Temple's inequality for a cosh-type well on the line

A particle on the line has H = −d²/dx² + V with V = cosh²x + sech²x (ħ²/2m = 1). E₀ is its lowest energy. Enclose E₀ from the mean and variance of H in simple states, with a proved bound on the next level.

Bounds are rounded outwards (lower ones down, upper ones up), and energy variances are rounded up. Gaps and percentages come from the rounded numbers as printed.

The ground state has no node, so work among even states. Put y = sech²x ∈ (0, 1], so that y′ = −2y tanh x, tanh²x = 1 − y and V = 1/y + y.

Let E₁ be the next level in this sector. The Pöschl–Teller potential V₀ = −12y has levels eₙ = −(3 − 2n)² for n < 3/2, and a continuum from 0. Since
  y(V − V₀ − 36/5) = 1 − 36y/5 + 13y² = 13(y − 18/65)² + 1/325 ≥ 0
min–max gives E₁ ≥ −1 + 36/5 = 31/5.

If E₁ ≥ ρ, then (H − E₀)(H − ρ) ≥ 0, so a state of mean energy η < ρ and variance σ² gives Temple's bounds η − σ²/(ρ − η) ≤ E₀ ≤ η. Take ρ = 31/5.

For ψ = φ = (sech x)^(5/2), (H + 25/4)ψ = (1/y + 39y/4)φ. Averaging over the normalized φ², ⟨yⁿ⁺¹⟩/⟨yⁿ⟩ = (2n + 5)/(2(n + 3)), so ⟨1/y²⟩ = 8/3, ⟨1/y⟩ = 4/3, ⟨y⟩ = 5/6 and ⟨y²⟩ = 35/48. Then
  (ψ, (H + 25/4)ψ) = ⟨1/y + 39y/4⟩ = 4/3 + 65/8 = 227/24
  ‖(H + 25/4)ψ‖² = ⟨1/y² + 39/2 + 1521y²/16⟩ = 8/3 + 39/2 + 17745/256 = 70259/768
so η = −25/4 + 227/24 = 77/24 and σ² = 70259/768 − (227/24)² = 4661/2304. Thus E₀ ≥ 77/24 − (4661/2304)/(31/5 − 77/24) = 29089/11488 > 2.532.

For ψ = (1 − y/2)φ with φ = sech³x, (H − 3)ψ = (1/y − 25/2 + 27y − 31y²/2)φ. Averaging over the normalized φ², ⟨yⁿ⁺¹⟩/⟨yⁿ⟩ = 2(n + 3)/(2n + 7), so ⟨1/y²⟩ = 15/8, ⟨1/y⟩ = 5/4, ⟨y⟩ = 6/7, ⟨y²⟩ = 16/21, ⟨y³⟩ = 160/231 and ⟨y⁴⟩ = 640/1001. Then
  ‖ψ‖² = ⟨1 − y + y²/4⟩ = 1 − 6/7 + 4/21 = 1/3
  (ψ, (H − 3)ψ) = ⟨1/y − 13 + 133y/4 − 29y² + 31y³/4⟩ = 5/4 − 13 + 57/2 − 464/21 + 1240/231 = 1/44
  ‖(H − 3)ψ‖² = ⟨1/y² − 25/y + 841/4 − 706y + 2233y²/2 − 837y³ + 961y⁴/4⟩ = 15/8 − 125/4 + 841/4 − 4236/7 + 2552/3 − 44640/77 + 153760/1001 = 6365/24024
so η = 3 + (1/44)/(1/3) = 135/44 and σ² = (6365/24024)/(1/3) − (3/44)² < 0.791. Thus E₀ ≥ 135/44 − 0.791/(31/5 − 135/44) > 2.815.

So 2.815 ≤ E₀ ≤ 3.069, a gap of 26% of the zero-point energy (0.976). Numerically (uncertified) E₀ ≈ 2.9763. On the same scale the lower bounds 2.532 and 2.815 miss it by 46% and 17%, and the upper bounds 3.209 and 3.069 by 24% and 9.5%. Weinstein's η − σ, which is first order in σ, gives only E₀ ≥ 2.178 for the last state.